Which orbitals give the best lower bound from a few operators: 8 electrons in 6 orbitals of the molecule CC(N)ON

The molecule C₂H₈N₂O (SMILES CC(N)ON, with its heavy atoms numbered from the left). Bond lengths in Å: C2–O, O–N5 1.43. We keep 8 electrons in 6 atom-centred combinations of RHF/6-31G orbitals, and freeze the other 34. They are 1 = sp(C2→O), 2 = sp(O→C2), 3 = sp(O→N5), 4 = sp(N5→O), 5 = sp(O), 6 = p(O).

Let a_p and b_p remove an up and a down electron from orbital p, and E_pq = a_p†a_q + b_p†b_q. Then H = Σ h_pq E_pq + ½ Σ (pq|rs) (E_pq E_rs − δ_qr E_ps) is defined by these rounded integrals, with h_pq = h_qp and (pq|rs) = (qp|rs) = (rs|pq). Any others are set to zero. That can drop small repulsion integrals. With that and the rounding, this H is only a model of the active space. Energies are in millihartree.
h11 = −3105, h22 = −5519, h33 = −5427, h44 = −3294, h55 = −5281, h66 = −5007, h12 = −489, h13 = −83, h14 = −39, h15 = −198, h16 = 18, h23 = −134, h24 = −161, h25 = −279, h34 = −350, h35 = −217, h36 = 8, h45 = −180, h46 = 2, h56 = −4
(11|11) = 754, (11|22) = 514, (11|33) = 399, (11|44) = 268, (11|55) = 363, (11|66) = 403, (22|22) = 1030, (22|33) = 824, (22|44) = 397, (22|55) = 704, (22|66) = 769, (33|33) = 972, (33|44) = 494, (33|55) = 755, (33|66) = 760, (44|44) = 852, (44|55) = 366, (44|66) = 392, (55|55) = 902, (55|66) = 725, (66|66) = 772
(12|12) = 15, (13|13) = 5, (15|15) = 9, (16|16) = 6, (23|23) = 82, (24|24) = 3, (25|25) = 49, (26|26) = 79, (34|34) = 13, (35|35) = 89, (36|36) = 58, (45|45) = 5, (46|46) = 3, (56|56) = 106
(11|12) = 26, (11|13) = −14, (11|14) = −8, (11|15) = −44, (11|16) = −3, (11|23) = 4, (11|24) = 12, (11|25) = 34, (11|35) = −24, (11|45) = 6, (22|12) = 16, (22|13) = 9, (22|16) = −3, (22|23) = 22, (22|24) = 19, (22|25) = 62, (22|34) = −17, (22|35) = −22, (22|45) = 15, (33|12) = −4, (33|13) = 23, (33|15) = 22, (33|23) = 37, (33|24) = 12, (33|25) = 3, (33|35) = 69, (33|45) = 8, (44|12) = 6, (44|13) = 16, (44|14) = −7, (44|15) = 7, (44|23) = 36, (44|24) = −7, (44|25) = −14, (44|34) = 10, (44|35) = 53, (44|45) = −35, (55|12) = −11, (55|13) = 17, (55|15) = 36, (55|23) = −62, (55|24) = 13, (55|25) = −12, (55|34) = −18, (55|35) = −6, (55|45) = 24, (66|12) = 3, (66|13) = 14, (66|15) = 18, (66|16) = −3, (66|23) = 6, (66|24) = 13, (66|25) = 31, (66|34) = −10, (66|35) = 21, (66|45) = 14
(12|15) = −3, (12|23) = 3, (12|25) = 6, (12|35) = −7, (13|25) = −6, (13|35) = 10, (15|23) = −6, (15|25) = −8, (15|35) = 7, (16|26) = 7, (16|36) = 4, (16|56) = 10, (23|24) = −3, (23|25) = −12, (23|34) = 9, (23|35) = 22, (23|45) = −8, (24|25) = 5, (24|35) = −6, (25|34) = −6, (25|35) = −44, (25|45) = 4, (26|36) = 24, (26|46) = 4, (26|56) = 51, (34|35) = 10, (35|45) = −9, (36|46) = 3, (36|56) = 33, (46|56) = 7

E₀ is the lowest energy of this finite-basis H for 8 electrons with total spin 0. ⟨H⟩ is linear in the moments γ_pq = ⟨E_pq⟩ and Γ(pq|rs) = ⟨E_pq E_rs⟩ − δ_qr γ_ps, the spin-free one- and two-electron reduced density matrices (RDMs). As H is real, we can take the state to be real, with γ_pq = γ_qp and Γ(pq|rs) = Γ(rs|pq) = Γ(qp|sr). Minimizing ⟨H⟩ over all values of the moments that meet a chosen set of necessary conditions is a semidefinite program, and gives a lower bound (the variational 2-RDM method, or bootstrap).

Our operators are the excitations E_pq, the triplet excitations M_pq = √6 b_p†a_q, the singlet pairs S_pq = b_q a_p + b_p a_q, the triplet pairs T_pq = √6 a_q a_p, the hole pairs S† and T†, and c_p = √2 a_p and c†. The square roots only clear fractions. Averaging a state over all directions of its spin leaves γ and Γ unchanged, so we always do so, for trial states too. Then γ and Γ determine the averages of our operators' products. Normal ordering gives
⟨E_pq†E_rs⟩ = δ_pr γ_qs + Γ(qp|rs)
⟨M_pq†M_rs⟩ = 3δ_pr γ_qs − Γ(qp|rs) − 2Γ(qs|rp)
⟨S_pq†S_rs⟩ = Γ(pr|qs) + Γ(ps|qr)
⟨T_pq†T_rs⟩ = Γ(pr|qs) − Γ(ps|qr)
⟨c_p†c_q⟩ = γ_pq
For holes, replace γ_pq by 2δ_pq − γ_pq, and add 2δ_pq w_rs + 2δ_rs w_pq − δ_ps w_rq − δ_rq w_ps to each Γ(pq|rs), where w = δ − γ.

The N-representability conditions that we impose are:
- Sum rules, two for the number of electrons and one for the total spin: Σ γ_pp = 8, Σ_r Γ(pq|rr) = 7γ_pq and Σ_r Γ(pr|rq) = −2γ_pq.
- Box bounds: 0 ≤ γ_pp ≤ 2, 0 ≤ Γ(pp|qq) ≤ 4, and any other γ is within ±1 and Γ within ±2.
- ⟨A†A⟩ ≥ 0 for each single operator A above.
- The square O†O has ⟨O†O⟩ ≥ 0 for every real combination O of the operators in a chosen basis, so that their moment matrix ⟨A†B⟩ is positive semidefinite. It has a block for each type of operator, and the constant 1 counts as type E. Complete blocks give the P (S, T), Q (S†, T†) and G (E, M) conditions.

This H is small enough to diagonalize, so we do that first. To make a trial state, we take the main kets of the exact lowest state, and optimize and round their amplitudes. This trial state, which we don't normalize, gives an upper bound. In its kets, pq creates the singlet pair a_p†b_q† + a_q†b_p†, and pp creates a_p†b_p†.
ψ = 50|22 34 55 66⟩ + 41|12 34 55 66⟩ + 41|22 33 55 66⟩ + 37|12 33 55 66⟩ + 37|22 44 55 66⟩ + 26|12 44 55 66⟩ + 23|11 33 55 66⟩ + 22|11 34 55 66⟩ + 13|11 44 55 66⟩ − 7|14 22 55 66⟩ − 6|13 22 55 66⟩ + 3|11 23 55 66⟩ + 3|11 24 55 66⟩ − 2|12 33 44 66⟩ + 2|14 23 55 66⟩ − 2|22 33 44 66⟩ − 2|22 33 45 66⟩ − |11 22 33 66⟩ − |11 22 34 55⟩ − |11 22 34 66⟩ − |11 25 33 66⟩ − |11 25 34 66⟩ − |11 25 44 66⟩ − |12 33 44 55⟩ − |12 33 45 66⟩ − |12 35 44 66⟩ − |13 44 55 66⟩ + |14 22 33 66⟩ − |15 22 33 66⟩ − |15 22 34 66⟩ − |22 33 44 55⟩ − |22 35 44 66⟩ − |23 44 55 66⟩ − |33 44 55 66⟩
Its energy is U ≈ −23498.291, and its correlation energy, counted from the determinant of its most occupied natural orbitals, is 50. The orbitals hold 0.69, 1.32, 1.10, 0.90, 2.00 and 2.00 electrons, each rounded separately. By the gap we mean U minus the lower bound, and by a gain or loss a rise or fall of the lower bound. We also solve with complete blocks beforehand, and use that bound and E₀ to judge our progress and decide when to stop.

We start with these operators in the basis:
Complete blocks: S, T
The bound is then −26747.

A complete block is the same condition in any orbitals, but a few operators are not, and nor are the box bounds. We add up to 21 operators in these orbitals, and then start again in delocalized orbitals that span the same space. To set that budget, we made a first run in each set of orbitals, not shown here. Each could go past 9 operators while its gap was still large, but had to stop once it had 21 or more. They added 21 and 21 respectively, and both were cut off with their gaps still large. We took the smallest number, but at least 9. At each step we look for single operators or small groups that would rule out the current minimizer, and shortlist them, mainly by cheap estimates that use ψ. We try each candidate by solving again, and keep the one that raises the bound most per operator. Those that we show or work through are picked afterwards: the winner, and a sample that favours large gains and violations. Choices are made before rounding, and ties or very near ties are broken arbitrarily. Gains, losses and computed bounds follow from the rounded gaps, so a very small gain or loss shows as zero. Moments, matrix entries, weights and other diagnostics are each rounded from unrounded values, so they can disagree in the last digits, or show as zero when small. Numbers are computed in floating point unless they are called proved. Proved bounds are rounded outwards, and the windows between them come from the printed numbers. By the minimizer we mean the optimal moments, taken near their analytic centre if they aren't unique.

The dual solution is a certificate: it writes ⟨H⟩ as the bound plus nonnegative terms, such as weighted squares. A term's slack is its value in ψ, so the slacks add up to the gap and show where the bound, or ψ, falls short. In a tight certificate, an operator's square can therefore have a large weight only if the operator nearly annihilates ψ. A certificate's split into squares isn't unique, so squares that we quote in different places can come from different splits. If a square averages to −v at the minimizer, forcing it up to zero should raise the bound by about kv²/2, where k is its stiffness. A new operator often gains more than that, since it allows other squares too. One extra solve gives the stiffness of every square: 1/k = gᵀ(∇²Φ)⁻¹g, where g is the gradient of that average with respect to the independent moments, and Φ = −μ Σ log det is the interior-point solver's barrier, summed over the blocks and scalar inequalities, at the central path's point with μ = gap/200.

Step 1. The gap is 3249. We try 12 candidates, and show 9.
Slack in each block or other part of the certificate, leaving out any that rounds to zero: box bounds 390, single operators 221, S 1306, T 1332.
Terms with most slack, taking at most one from each block: the square of T56 − 0.98 T26 − 0.17 T16 − 0.11 T36 + … with weight 42 has 458; the square of S66 + 0.96 S25 + 0.82 S55 + 0.46 S22 + … with weight 46 has 421.
(a) The minimizer has Γ(22|35) = 1.72 (0.01 in ψ; coefficient −44 in ⟨H⟩, counting every term with this moment) and Γ(22|45) = 1.60 (−0.01 in ψ; coefficient 30 in ⟨H⟩). For A = M32, B = M52 and C = M42,
⟨A†A⟩ = 3γ22 − 2Γ(22|33) − Γ(23|32) = 0.47
⟨A†B⟩ = −2Γ(22|35) − Γ(23|52) = −3.20, ⟨B†B⟩ = 3γ22 − 2Γ(22|55) − Γ(25|52) = 0
⟨A†C⟩ = −2Γ(22|34) − Γ(23|42) = −3.34, ⟨B†C⟩ = −2Γ(22|45) − Γ(24|52) = −2.93, ⟨C†C⟩ = 3γ22 − 2Γ(22|44) − Γ(24|42) = 1.03
So O = A + B + 0.9C has ⟨O†O⟩ = −16, against 0.1 in ψ.
Adding M32, M42 and M52 would give the enlarged matrix the lowest eigenvalue −5.8, whose eigenvector's square has stiffness 39, which suggests a gain of 656. They gain 262.
(b) The minimizer has γ25 = 0.81 (0.00 in ψ; coefficient −558 in ⟨H⟩) and γ15 = 0.87 (0.00 in ψ; coefficient −396 in ⟨H⟩). For A = c5†, B = c2†, C = c1† and D = c4†,
⟨A†A⟩ = 2 − γ55 = 0.13
⟨A†B⟩ = −γ25 = −0.81, ⟨B†B⟩ = 2 − γ22 = 0.63
⟨A†C⟩ = −γ15 = −0.87, ⟨B†C⟩ = −γ12 = −0.99, ⟨C†C⟩ = 2 − γ11 = 1.07
⟨A†D⟩ = −γ45 = −0.87, ⟨B†D⟩ = −γ24 = −0.31, ⟨C†D⟩ = −γ14 = −0.27, ⟨D†D⟩ = 2 − γ44 = 0.97
So O = A + 0.8B + 0.7C + 0.5D has ⟨O†O⟩ = −3.6, against 0.31 in ψ.
Adding c1†, c2†, c4† and c5† would give eigenvalue −1.5 and stiffness 1400, so we expect 1575. They gain 1210.
Gains from other candidates: E26, E36 and E56 → 425; E26, E56 and E65 → 457; M32, M35, M42 and M52 → 358; S23† and S55† → 187; S33† and S35† → 260; T34† and T45† → 365; c1†, c2† and c5† → 777.
We keep c1†, c2†, c4† and c5†. The operator c1† + 1.4 c2† puts an electron into the bonding combination of sp(C2→O) and sp(O→C2), φ1 + 1.4φ2 (where φ_p is orbital p), which already holds 1.98 electrons. So its square averages to only 0.050 in ψ, against 1.3 for c1† alone. The new certificate has c1† in the square of c5† + 0.84 c2† + 0.6 c1† + 0.5 c4†, with weight 425, and its cross terms with c1† supply −427 of the coefficient −978 of γ12 in ⟨H⟩.

Step 2. The gap is 2039. We try 12 candidates, and show 9.
Slack by part: box bounds 4, single operators 232, S 1348, T 311, c† 144.
Terms with most slack: the square of S25 + 0.91 S55 + 0.81 S66 − 0.66 S35 + … with weight 47 has 447; the square of c5† + 0.75 c2† + 0.51 c4† + 0.51 c1† with weight 486 has 142.
(a) The minimizer has γ35 = 0.61 (0.01 in ψ; coefficient −434 in ⟨H⟩) and Γ(34|45) = 1.12 (−0.03 in ψ; coefficient 0 in ⟨H⟩). For A = T34† and B = T45†,
⟨A†A⟩ = 6 − 3γ33 − 3γ44 + Γ(33|44) − Γ(34|43) = 0
⟨A†B⟩ = 3γ35 + Γ(34|45) − Γ(35|44) = 3.73, ⟨B†B⟩ = 6 − 3γ44 − 3γ55 + Γ(44|55) − Γ(45|54) = 0.20
So O = A − B has ⟨O†O⟩ = −7.3, against 0.04 in ψ.
Adding T34† and T45† would give eigenvalue −3.6 and stiffness 87, so we expect 564. They gain 247.
(b) The minimizer has Γ(26|65) = −1.20 (0.00 in ψ; coefficient 102 in ⟨H⟩) and Γ(55|66) = 2.34 (3.99 in ψ). For A = S26† and B = S56†,
⟨A†A⟩ = 2 − γ22 − γ66 + Γ(22|66) + Γ(26|62) = 0
⟨A†B⟩ = −γ25 + Γ(25|66) + Γ(26|65) = −1.11, ⟨B†B⟩ = 2 − γ55 − γ66 + Γ(55|66) + Γ(56|65) = 0
So O = A + B has ⟨O†O⟩ = −2.2, against less than 0.01 in ψ.
Adding S26† and S56† would give eigenvalue −1.1 and stiffness 610, so we expect 369. They gain 132.
(c) The minimizer has γ35 = 0.61 (0.01 in ψ; coefficient −434 in ⟨H⟩), γ45 = 0.60 (0.00 in ψ; coefficient −360 in ⟨H⟩), γ33 = 1.57 (1.10 in ψ), γ34 = 0.94, γ44 = 1.01 and γ55 = 1.62. For O = c3† + 0.9 c5† + 0.8 c4†,
⟨O†O⟩ = [2 − γ33] + 0.81[2 − γ55] + 0.64[2 − γ44] − 1.8γ35 − 1.6γ34 − 1.44γ45 = 0.43 + 0.31 + 0.63 − 1.10 − 1.50 − 0.86 = −2.09, against 0.07 in ψ.
Adding c3† would give eigenvalue −0.86 and stiffness 890, so we expect 329. It gains 291.
Gains from other candidates: E11, E35 and E53 → 168; M31 and M51 → 154; M32, M42 and M52 → 158; S33†, S34† and S35† → 156; S35† and S66† → 122; c6† → 11.
We keep c3†, which puts an electron into sp(O→N5). The operator c3† + 0.9 c4† puts an electron into the bonding combination of sp(O→N5) and sp(N5→O), φ3 + 0.9φ4, which already holds 1.96 electrons. So its square averages to only 0.078 in ψ, against 0.90 for c3† alone. The new certificate has c3† in the square of c3† + 0.84 c4† + 0.8 c5† + 0.36 c2† + …, with weight 282, and its cross terms with c3† supply −472 of the coefficient −700 of γ34 in ⟨H⟩.

Step 3. The gap is 1748. We try 14 candidates, and show 4.
The off-diagonal moments that lower the minimizer's energy most, relative to ψ, are Γ(23|55) = 1.96 (0.11 in ψ; coefficient −124 in ⟨H⟩), Γ(35|44) = −1.49 (0.00 in ψ; coefficient 106 in ⟨H⟩) and Γ(56|56) = −1.37 (0.00 in ψ; coefficient 106 in ⟨H⟩).
Gains from some candidates: S26† and S56† → 136; S33† and S35† → 150; T25† and T35† → 33; T34† and T45† → 119.
A larger group can help where its members can't. So when progress is slow, we may also add many of a block's operators at once, and repeatedly drop those that the certificate needs least. Of the groups along the way that are small enough for one step (never over 14) and keep over 15% of the gain that the pruning starts with, we take the one that gains most per operator. Blocks that are hardly violated or lack fewer than four operators are left out. A dash means that the operators added gain too little to be worth pruning, or that pruning left no such group.
block | lowest eigenvalue if complete | missing operators | gain from all | group left by pruning | its gain | per operator
E | −8.2 | 37 | 1721 | 1, E33, E34, E44, E53 | 413 | 83
M | −14 | 36 | 1632 | M11, M15, M25, M32, M35, M42, M43, M44, M45, M55 | 618 | 62
S† | −3.6 | 21 | 1434 | S25†, S33†, S34†, S35†, S44† | 424 | 85
T† | −5.2 | 15 | 389 | T12†, T15† | 108 | 54
We keep S25†, S33†, S34†, S35† and S44†.

Step 4. The gap is 1324. We try 22 candidates, and show 10.
Terms with most slack: the square of S66 + 0.63 S55 + 0.46 S22 + 0.4 S33 + … with weight 53 has 349; the square of T34 + 0.88 T14 + 0.37 T12 − 0.36 T45 + … with weight 36 has 80.
add | lowest eigenvector of the enlarged matrix | eigenvalue −v | eigenvector's square in ψ | k | kv²/2 | gain
E56, E65 | 0.7 E56 + 0.7 E65 | −1.2 | <0.01 | 310 | 223 | 101
M56, M65 | 0.7 M56 − 0.7 M65 | −3.7 | 0.01 | 38 | 260 | 101
S11† | 0.7 S11† − 0.4 S25† + 0.4 S35† + 0.2 S44† + … | −0.29 | 0.83 | 130 | 5 | 9
S13† | 0.6 S13† + 0.4 S33† + 0.4 S34† − 0.4 S25† + … | −0.94 | 0.30 | 110 | 49 | 45
S22† | 0.7 S22† − 0.4 S35† + 0.4 S33† + 0.4 S25† + … | −1.3 | 0.18 | 72 | 61 | 64
S45† | 0.7 S45† + 0.5 S33† + 0.4 S34† + 0.2 S44† + … | −1.2 | 0.03 | 55 | 40 | 40
S55† | 0.7 S55† − 0.4 S25† + 0.4 S33† − 0.3 S35† + … | −1.8 | 0.01 | 59 | 96 | 108
S55†, S66† | 0.7 S55† + 0.6 S66† + 0.1 S33† + 0.08 S34† + … | −2.9 | <0.01 | 170 | 715 | 282
S66† | 0.7 S66† + 0.5 S25† + 0.5 S35† − 0.2 S33† + … | −1.6 | <0.01 | 180 | 230 | 113
T12†, T15† | 0.8 T12† + 0.7 T15† | −1.8 | <0.01 | 120 | 194 | 93
We keep S55† and S66†. To see why S55† and S33† go together, note that S55†|12 33 44 66⟩ = S33†|12 44 55 66⟩. These kets have amplitudes −2 and 26 in ψ, so they cancel in S55† + 0.077 S33†. Its square averages to 0.0010 in ψ, against 0.0033 for S55† alone. The new certificate has S55† in the square of S55† − 0.16 S25† + 0.14 S66† + 0.11 S33† + …, with weight 153, and its cross terms with S55† supply 87 of the coefficient 106 of Γ(56|56) in ⟨H⟩.

In tables, O combines the new operators, and perhaps some already in the basis, so that its square has a negative average at the minimizer.

Steps 5 to 10, showing only what we keep:
step | gap | add | O | ⟨O†O⟩ | in ψ | gain
5 | 1042 | S22† | S22† + 0.7 S25† + 0.7 S66† | −2.6 | 0.34 | 101
6 | 941 | S23† | S23† − S55† | −1.3 | 0.25 | 72
7 | 869 | S11†, S12† | S11† + 0.8 S12† | −2.0 | 0.20 | 161
8 | 708 | T34†, T45† | T45† − 0.9 T34† | −4.1 | 0.03 | 112
9 | 596 | S26†, S56† | S26† + S56† | −2.7 | <0.01 | 123
10 | 473 | S36† | S36† + S56† | −2.4 | <0.01 | 55

With 21 operators added, the bound is −23916 and the gap is 418.

The sum-of-squares certificate for the conditions that we chose, rounded to rational numbers and verified in exact arithmetic, proves E₀ ≥ −23917. These are some of its main squares:
weight | operator | slack
223 | c2† + 0.86 c5† + 0.74 c1† + 0.42 c3† + … | 6
83 | c3† + 0.91 c4† + 0.2 c5† − 0.16 c1† | 5
66 | S34 − 0.98 S44 − 0.43 S33 + 0.41 S45 + … | 3
The operator c2† + 0.7 c1† puts an electron into the bonding combination of sp(O→C2) and sp(C2→O), φ2 + 0.7φ1, which already holds 1.98 electrons. So its square averages to only 0.025 in ψ, against 0.68 for c2† alone.

With the trial state, we have proved −23917 ≤ E₀ ≤ −23498, a window of 419, or 8.4 times ψ's correlation energy. Our earlier diagonalization gave E₀ ≈ −23500, so the lower bound is off by 417 and the upper by 2.

Now take delocalized orbitals. In terms of the first set of orbitals χ, they are:
1 = σ(C2–O) + σ(O–N5) + sp(O) ≈ 0.35χ1 + 0.55χ2 + 0.37χ3 + 0.34χ4 + 0.57χ5
2 = σ(C2–O) − σ(O–N5) ≈ 0.41χ1 + 0.49χ2 − 0.58χ3 − 0.51χ4
3 = σ(C2–O) + σ(O–N5) − sp(O) ≈ 0.22χ1 + 0.35χ2 + 0.29χ3 + 0.26χ4 − 0.82χ5
4 = p(O) ≈ χ6
5 = σ*(O–N5) − σ*(C2–O) ≈ −0.32χ1 + 0.24χ2 + 0.59χ3 − 0.70χ4
6 = σ*(O–N5) + σ*(C2–O) ≈ 0.75χ1 − 0.53χ2 + 0.31χ3 − 0.26χ4
The integrals are rounded afresh, so E₀ may change a little:
h11 = −5707, h22 = −4701, h33 = −4874, h44 = −5006, h55 = −3754, h66 = −3591, h12 = −64, h13 = 150, h14 = 10, h15 = −723, h16 = 346, h23 = −72, h24 = 2, h25 = 468, h26 = 900, h34 = 15, h35 = −504, h36 = 216, h45 = −20, h46 = 36, h56 = −223
(11|11) = 740, (11|22) = 632, (11|33) = 662, (11|44) = 713, (11|55) = 595, (11|66) = 581, (22|22) = 605, (22|33) = 571, (22|44) = 586, (22|55) = 562, (22|66) = 548, (33|33) = 716, (33|44) = 661, (33|55) = 529, (33|66) = 535, (44|44) = 772, (44|55) = 543, (44|66) = 545, (55|55) = 632, (55|66) = 473, (66|66) = 613
(12|12) = 135, (13|13) = 118, (14|14) = 135, (15|15) = 97, (16|16) = 63, (23|23) = 44, (24|24) = 26, (25|25) = 102, (26|26) = 127, (34|34) = 44, (35|35) = 64, (36|36) = 54, (45|45) = 28, (46|46) = 20, (56|56) = 69
(11|12) = 15, (11|15) = 136, (11|16) = −64, (11|23) = 14, (11|25) = −72, (11|26) = −139, (11|35) = 83, (11|36) = −35, (11|56) = 25, (22|15) = 67, (22|16) = −41, (22|25) = −34, (22|26) = −89, (22|35) = 29, (22|36) = −21, (22|56) = 37, (33|13) = −85, (33|15) = 85, (33|16) = −42, (33|23) = 14, (33|25) = −71, (33|26) = −138, (33|35) = 89, (33|36) = −38, (33|56) = 36, (44|12) = 17, (44|13) = −51, (44|15) = 132, (44|16) = −64, (44|23) = 15, (44|25) = −85, (44|26) = −157, (44|35) = 88, (44|36) = −35, (44|56) = 29, (55|12) = −66, (55|13) = 46, (55|15) = 75, (55|16) = −41, (55|23) = −29, (55|25) = 30, (55|26) = −57, (55|36) = −50, (55|56) = 72, (66|12) = 80, (66|13) = 10, (66|15) = 57, (66|16) = −25, (66|23) = 40, (66|25) = −83, (66|26) = −48, (66|35) = 41, (66|36) = 29, (66|56) = −39
(12|15) = −18, (12|16) = −39, (12|23) = 20, (12|25) = −43, (12|35) = 36, (12|36) = 55, (12|56) = −62, (13|15) = 19, (13|25) = 33, (13|26) = 56, (13|35) = −19, (13|56) = −26, (14|34) = −36, (14|45) = 42, (14|46) = −19, (15|16) = −10, (15|23) = 20, (15|25) = −48, (15|26) = −61, (15|35) = 47, (15|36) = −28, (16|23) = 23, (16|25) = −13, (16|26) = 46, (16|35) = −28, (16|56) = −10, (23|25) = −33, (23|56) = −32, (24|46) = −17, (25|26) = 41, (25|35) = −52, (25|36) = −25, (25|56) = 36, (26|35) = −56, (26|36) = 38, (26|56) = −38, (35|56) = −14, (36|56) = −36

As before, we first diagonalize H, solve with complete blocks, and make a trial state:
ψ = 500|11 22 33 44⟩ − 33|11 33 44 55⟩ − 33|11 33 44 66⟩ − 29|11 22 33 46⟩ − 23|11 22 44 55⟩ − 20|11 23 44 55⟩ + 19|11 22 33 45⟩ − 16|11 22 44 66⟩ − 16|22 33 44 55⟩ − 13|12 33 44 55⟩ + 13|13 22 44 55⟩ + 12|11 23 44 66⟩ − 12|11 33 44 56⟩ − 11|11 23 44 56⟩ + 10|12 33 44 66⟩ − 9|22 33 44 66⟩ − 8|11 22 33 55⟩ + 7|15 26 33 44⟩ − 6|12 33 44 56⟩ − 6|13 22 44 56⟩ − 5|11 22 35 44⟩ + 5|11 26 35 44⟩ + 5|11 44 55 66⟩ + 4|11 22 36 44⟩ − 3|13 44 55 66⟩ + 3|33 44 55 66⟩ + 2|11 23 46 55⟩ − 2|11 24 33 66⟩ − 2|11 33 45 66⟩ + 2|11 33 46 55⟩
Its energy is U ≈ −23503.452, and its correlation energy, counted from its first ket, is 56. The orbitals hold 1.99, 1.97, 1.98, 1.99, 0.04 and 0.03 electrons.

With the same starting basis, the bound is −25527.

Step 1. The gap is 2024. We try 12 candidates, and show 7.
Terms with most slack: the square of S11 + 0.69 S44 + 0.55 S33 + 0.49 S22 + … with weight 63 has 491; the square of T45 + 0.89 T14 + 0.75 T24 + 0.44 T13 + … with weight 10 has 106.
Off the diagonal, the energy is lowered most by γ16 = −0.49 (0.00 in ψ; coefficient 692 in ⟨H⟩), Γ(26|33) = 1.15 (0.00 in ψ; coefficient −276 in ⟨H⟩), Γ(11|25) = 2 (0.00 in ψ; coefficient −144 in ⟨H⟩) and Γ(11|35) = −1.61 (−0.04 in ψ; coefficient 166 in ⟨H⟩).
Gains from some candidates: E13 and E31 → 152; E21 and E36 → 158; M12, M22 and M32 → 116; M13 and M31 → 153; S11†, S13† and S33† → 232; S11† and S33† → 153; T13† and T26† → 145.
We again try pruning whole blocks.
block | lowest eigenvalue if complete | missing operators | gain from all | group left by pruning | its gain | per operator
E | −13 | 37 | 1994 | E12, E13, E14, E15, E16, E21, E25, E31, E33, E35, E36, E41, E55, E62 | 1211 | 87
M | −19 | 36 | 1920 | M13, M15, M16, M22, M23, M25, M26, M32, M33 | 814 | 90
S† | −5.4 | 21 | 1686 | S11†, S13†, S15†, S16†, S22†, S23†, S25†, S26†, S33†, S35†, S44†, S55†, S56†, S66† | 1377 | 98
T† | −5.5 | 15 | 666 | T12†, T23†, T25†, T26†, T36†, T56† | 376 | 63
c† | −1.3 | 6 | 204 | c1†, c2†, c3† | 145 | 48
We keep S11†, S13†, S15†, S16†, S22†, S23†, S25†, S26†, S33†, S35†, S44†, S55†, S56† and S66†.

Step 2. The gap is 647. We try 13 candidates, and show 8.
(a) The minimizer has Γ(13|43) = −0.32 (0.00 in ψ; coefficient 0 in ⟨H⟩), Γ(33|33) = 1.62 (1.97 in ψ), Γ(11|44) = 3.34 (3.96 in ψ), γ11 = 1.98, γ33 = 1.79, γ44 = 1.69 and Γ(14|41) = −1.67. For O = S14† + S33†,
⟨O†O⟩ = [2 − γ11 − γ44 + Γ(11|44) + Γ(14|41)] + [4 − 4γ33 + 2Γ(33|33)] + 4Γ(13|43) = 0.00 + 0.08 − 1.28 = −1.20, against 0.01 in ψ.
Adding S14† would give eigenvalue −1.0 and stiffness 5.4, so we expect 3. It gains 6.
(b) The minimizer has Γ(14|43) = 2 (0.01 in ψ; coefficient −72 in ⟨H⟩) and Γ(34|43) = −1.65. For O = E14 − E34,
⟨O†O⟩ = [γ44 + Γ(14|41)] + [γ44 + Γ(34|43)] − 2Γ(14|43) = 0.02 + 0.04 − 4.00 = −3.94, against 0.01 in ψ.
Adding E14 and E34 would give eigenvalue −2.0 and stiffness 72, so we expect 144. They gain 54.
(c) The minimizer has Γ(12|23) = −1.57 (0.01 in ψ; coefficient 40 in ⟨H⟩). For A = S12† and B = S23†,
⟨A†A⟩ = 2 − γ11 − γ22 + Γ(11|22) + Γ(12|21) = 0
⟨A†B⟩ = −γ13 + Γ(12|23) + Γ(13|22) = −1.32, ⟨B†B⟩ = 2 − γ22 − γ33 + Γ(22|33) + Γ(23|32) = 0.05
So O = A + B has ⟨O†O⟩ = −2.6, against 0.04 in ψ.
Adding S12† would give eigenvalue −1.9 and stiffness 53, so we expect 96. It gains 162.
Gains from other candidates: M13 and M44 → 103; S36† → 34; S46† → 11; T13† and T23† → 42; T13†, T23† and T25† → 75.
We keep S12†. Note that S12†|12 33 44 55⟩ = −S55†|11 22 33 44⟩. These kets have amplitudes −13 and 500 in ψ, so they cancel in S12† − 0.026 S55†. Its square averages to 0.0044 in ψ, against 0.0071 for S12† alone. The new certificate has S12† in the square of S12† − 0.14 S25† + 0.12 S23† − 0.05 S55† + …, with weight 383, and its cross terms with S12† supply −70 of the coefficient −96 of Γ(15|25) in ⟨H⟩.

Step 3. The gap is 485. We try 13 candidates, and show 8.
Terms with most slack: the square of T56 − 0.77 T36 − 0.68 T12 − 0.67 T16 + … with weight 32 has 91; the square of S36 − 0.49 S25 + 0.38 S35 − 0.36 S56 + … with weight 96 has 32.
(a) The minimizer has Γ(13|32) = −2 (0.00 in ψ; coefficient 0 in ⟨H⟩) and Γ(12|33) = 2 (0.01 in ψ; coefficient 0 in ⟨H⟩). For A = T13† and B = T23†,
⟨A†A⟩ = 6 − 3γ11 − 3γ33 + Γ(11|33) − Γ(13|31) = 0.12
⟨A†B⟩ = −3γ12 + Γ(12|33) − Γ(13|32) = 3.99, ⟨B†B⟩ = 6 − 3γ22 − 3γ33 + Γ(22|33) − Γ(23|32) = 0.02
So O = A − B has ⟨O†O⟩ = −7.8, against less than 0.01 in ψ.
Adding T13† and T23† would give eigenvalue −3.9 and stiffness 8.2, so we expect 62. They gain 41.
(b) The minimizer has Γ(12|44) = −1.63 (0.01 in ψ; coefficient 34 in ⟨H⟩) and Γ(14|42) = 1.61 (0.00 in ψ; coefficient 0 in ⟨H⟩). For A = T14† and B = T24†,
⟨A†A⟩ = 6 − 3γ11 − 3γ44 + Γ(11|44) − Γ(14|41) = 0.01
⟨A†B⟩ = −3γ12 + Γ(12|44) − Γ(14|42) = −3.25, ⟨B†B⟩ = 6 − 3γ22 − 3γ44 + Γ(22|44) − Γ(24|42) = 0.08
So O = A + B has ⟨O†O⟩ = −6.4, against less than 0.01 in ψ.
Adding T14† and T24† would give eigenvalue −3.2 and stiffness 6.4, so we expect 33. They gain 28.
(c) The minimizer has Γ(13|26) = −1.12 (0.00 in ψ; coefficient 112 in ⟨H⟩). For A = S12† and B = S36†,
⟨A†A⟩ = 2 − γ11 − γ22 + Γ(11|22) + Γ(12|21) = 0.00
⟨A†B⟩ = Γ(13|26) + Γ(16|23) = −0.57, ⟨B†B⟩ = 2 − γ33 − γ66 + Γ(33|66) + Γ(36|63) = 0.10
So O = A + 0.9B has ⟨O†O⟩ = −0.95, against 0.017 in ψ.
Adding S36† would give eigenvalue −0.79 and stiffness 180, so we expect 56. It gains 54.
Gains from other candidates: E14 and E34 → 49; M13 and M44 → 54; M31 and M44 → 45; S34† → 11; S46† → 15.
We keep S36†. Since S36† puts an electron into the nearly full orbital 3, it nearly annihilates ψ, and its square averages to only 0.0095 there. The new certificate has S36† in the square of S36† + 0.57 S12† − 0.48 S25† − 0.34 S15† + …, with weight 64, and its cross terms with S36† supply 73 of the coefficient 112 of Γ(13|26) in ⟨H⟩.

Step 4. The gap is 431. We try 13 candidates, and show 10.
(a) The minimizer has γ34 = −0.70 (0.00 in ψ; coefficient 30 in ⟨H⟩) and γ66 = 0.35 (0.03 in ψ). For A = S36† and B = S46†,
⟨A†A⟩ = 2 − γ33 − γ66 + Γ(33|66) + Γ(36|63) = 0.08
⟨A†B⟩ = −γ34 + Γ(34|66) + Γ(36|64) = 0.79, ⟨B†B⟩ = 2 − γ44 − γ66 + Γ(44|66) + Γ(46|64) = 0.22
So O = A − 0.9B has ⟨O†O⟩ = −1.2, against 0.03 in ψ.
Adding S46† would give eigenvalue −1.2 and stiffness 44, so we expect 32. It gains 38.
(b) The minimizer has Γ(12|33) = 2 (0.01 in ψ; coefficient 0 in ⟨H⟩) and Γ(13|32) = −1.91 (0.00 in ψ; coefficient 0 in ⟨H⟩). For A = T13† and B = T23†,
⟨A†A⟩ = 6 − 3γ11 − 3γ33 + Γ(11|33) − Γ(13|31) = 0.09
⟨A†B⟩ = −3γ12 + Γ(12|33) − Γ(13|32) = 3.66, ⟨B†B⟩ = 6 − 3γ22 − 3γ33 + Γ(22|33) − Γ(23|32) = 0
So O = A − B has ⟨O†O⟩ = −7.2, against less than 0.01 in ψ.
Adding T13† and T23† would give eigenvalue −3.6 and stiffness 10, so we expect 65. They gain 39.
(c) The minimizer has γ14 = −0.73 (0.00 in ψ; coefficient 20 in ⟨H⟩) and γ55 = 0.34 (0.04 in ψ). For A = S15† and B = S45†,
⟨A†A⟩ = 2 − γ11 − γ55 + Γ(11|55) + Γ(15|51) = 0.05
⟨A†B⟩ = −γ14 + Γ(14|55) + Γ(15|54) = 0.81, ⟨B†B⟩ = 2 − γ44 − γ55 + Γ(44|55) + Γ(45|54) = 0.10
So O = A − B has ⟨O†O⟩ = −1.5, against 0.02 in ψ.
Adding S45† would give eigenvalue −1.2 and stiffness 33, so we expect 24. It gains 32.
Gains from other candidates: E14 and E34 → 53; M13 and M44 → 66; M31 and M44 → 60; S14† → 19; S34† → 13; T13†, T23† and T25† → 62; T14† and T24† → 24.
We keep S46†. Since S46† puts an electron into the nearly full p(O), it nearly annihilates ψ, and its square averages to only 0.016 there. The new certificate has S46† in the square of S46† − 0.81 S36† − 0.45 S16† − 0.37 S66† + …, with weight 22, and its cross terms with S46† supply 19 of the coefficient 20 of γ14 in ⟨H⟩.

Step 5. The gap is 393. We try 13 candidates, and show 9.
Slack by part: box bounds 73, single operators 3, S 36, S† 61, T 220.
(a) The minimizer has Γ(14|43) = 2 (0.01 in ψ; coefficient −72 in ⟨H⟩), γ33 = 1.79, γ44 = 1.68, Γ(11|33) = 3.50, Γ(13|31) = −1.72, Γ(13|44) = −1.44 and Γ(44|44) = 1.65. For O = M13 + M44,
⟨O†O⟩ = [3γ33 − 2Γ(11|33) − Γ(13|31)] + [3γ44 − 3Γ(44|44)] − 2[Γ(13|44) + 2Γ(14|43)] = 0.09 + 0.09 − 5.12 = −4.94, against 0.05 in ψ.
Adding M13 and M44 would give eigenvalue −2.5 and stiffness 67, so we expect 209. They gain 51.
(b) The minimizer has Γ(12|33) = 2 (0.01 in ψ; coefficient 0 in ⟨H⟩) and Γ(13|32) = −1.93 (0.00 in ψ; coefficient 0 in ⟨H⟩). For A = T13† and B = T23†,
⟨A†A⟩ = 6 − 3γ11 − 3γ33 + Γ(11|33) − Γ(13|31) = 0
⟨A†B⟩ = −3γ12 + Γ(12|33) − Γ(13|32) = 3.75, ⟨B†B⟩ = 6 − 3γ22 − 3γ33 + Γ(22|33) − Γ(23|32) = 0
So O = A − B has ⟨O†O⟩ = −7.5, against less than 0.01 in ψ.
Adding T13† and T23† would give eigenvalue −3.8 and stiffness 10, so we expect 72. They gain 40.
(c) The minimizer has Γ(12|33) = 2 (0.01 in ψ; coefficient 0 in ⟨H⟩) and Γ(13|32) = −1.93 (0.00 in ψ; coefficient 0 in ⟨H⟩). For A = T13†, B = T23† and C = T25†,
⟨A†A⟩ = 6 − 3γ11 − 3γ33 + Γ(11|33) − Γ(13|31) = 0
⟨A†B⟩ = −3γ12 + Γ(12|33) − Γ(13|32) = 3.75, ⟨B†B⟩ = 6 − 3γ22 − 3γ33 + Γ(22|33) − Γ(23|32) = 0
⟨A†C⟩ = Γ(12|35) − Γ(15|32) = −1.13, ⟨B†C⟩ = −3γ35 + Γ(22|35) − Γ(23|52) = 0.67, ⟨C†C⟩ = 6 − 3γ22 − 3γ55 + Γ(22|55) − Γ(25|52) = 0
So O = A − B + 0.4C has ⟨O†O⟩ = −8.9, against 0.01 in ψ.
Adding T13†, T23† and T25† would give eigenvalue −4.1 and stiffness 15, so we expect 126. They gain 63.
Gains from other candidates: E14 and E34 → 42; M13, M31 and M44 → 51; M31 and M44 → 45; S14† → 14; S34† → 17; T14† and T24† → 24.
We keep M13 and M44.

Steps 6 and 7, showing only what we keep:
step | gap | add | O | ⟨O†O⟩ | in ψ | gain
6 | 342 | M23 | M13 + M23 | −3.9 | 0.07 | 43
7 | 299.2 | M16 | M16 − M23 | −1.5 | 0.08 | 34.6

With 21 operators added, the bound is −23768.1 and the gap is 264.6.

The sum-of-squares certificate for the conditions that we chose, rounded to rational numbers and verified in exact arithmetic, proves E₀ ≥ −23768.1. These are some of its main squares:
weight | operator | slack
286 | S12† − 0.22 S25† + 0.13 S36† + 0.1 S23† + … | 4
70 | S66 + 0.58 S26 − 0.34 S35 + 0.3 S55 + … | 6
48 | S55 − 0.69 S15 + 0.63 S25 − 0.48 S35 + … | 3

With the trial state, we have proved −23768.1 ≤ E₀ ≤ −23503.4, a window of 264.7, or 4.7 times ψ's correlation energy. Our earlier diagonalization gave E₀ ≈ −23504.2, so the lower bound is off by 263.9 and the upper by 0.8.

Each set of orbitals has its own trial state, and complete blocks would leave them gaps of 3.73 and 2.670. So to compare them, we give how far each gap is above that:
operators added, at most | atom-centred orbitals | delocalized orbitals
0 | 3245 | 2021
4 | 2035 | 2021
8 | 1744 | 2021
13 | 937 | 2021
17 | 704 | 390
21 | 414 | 261.9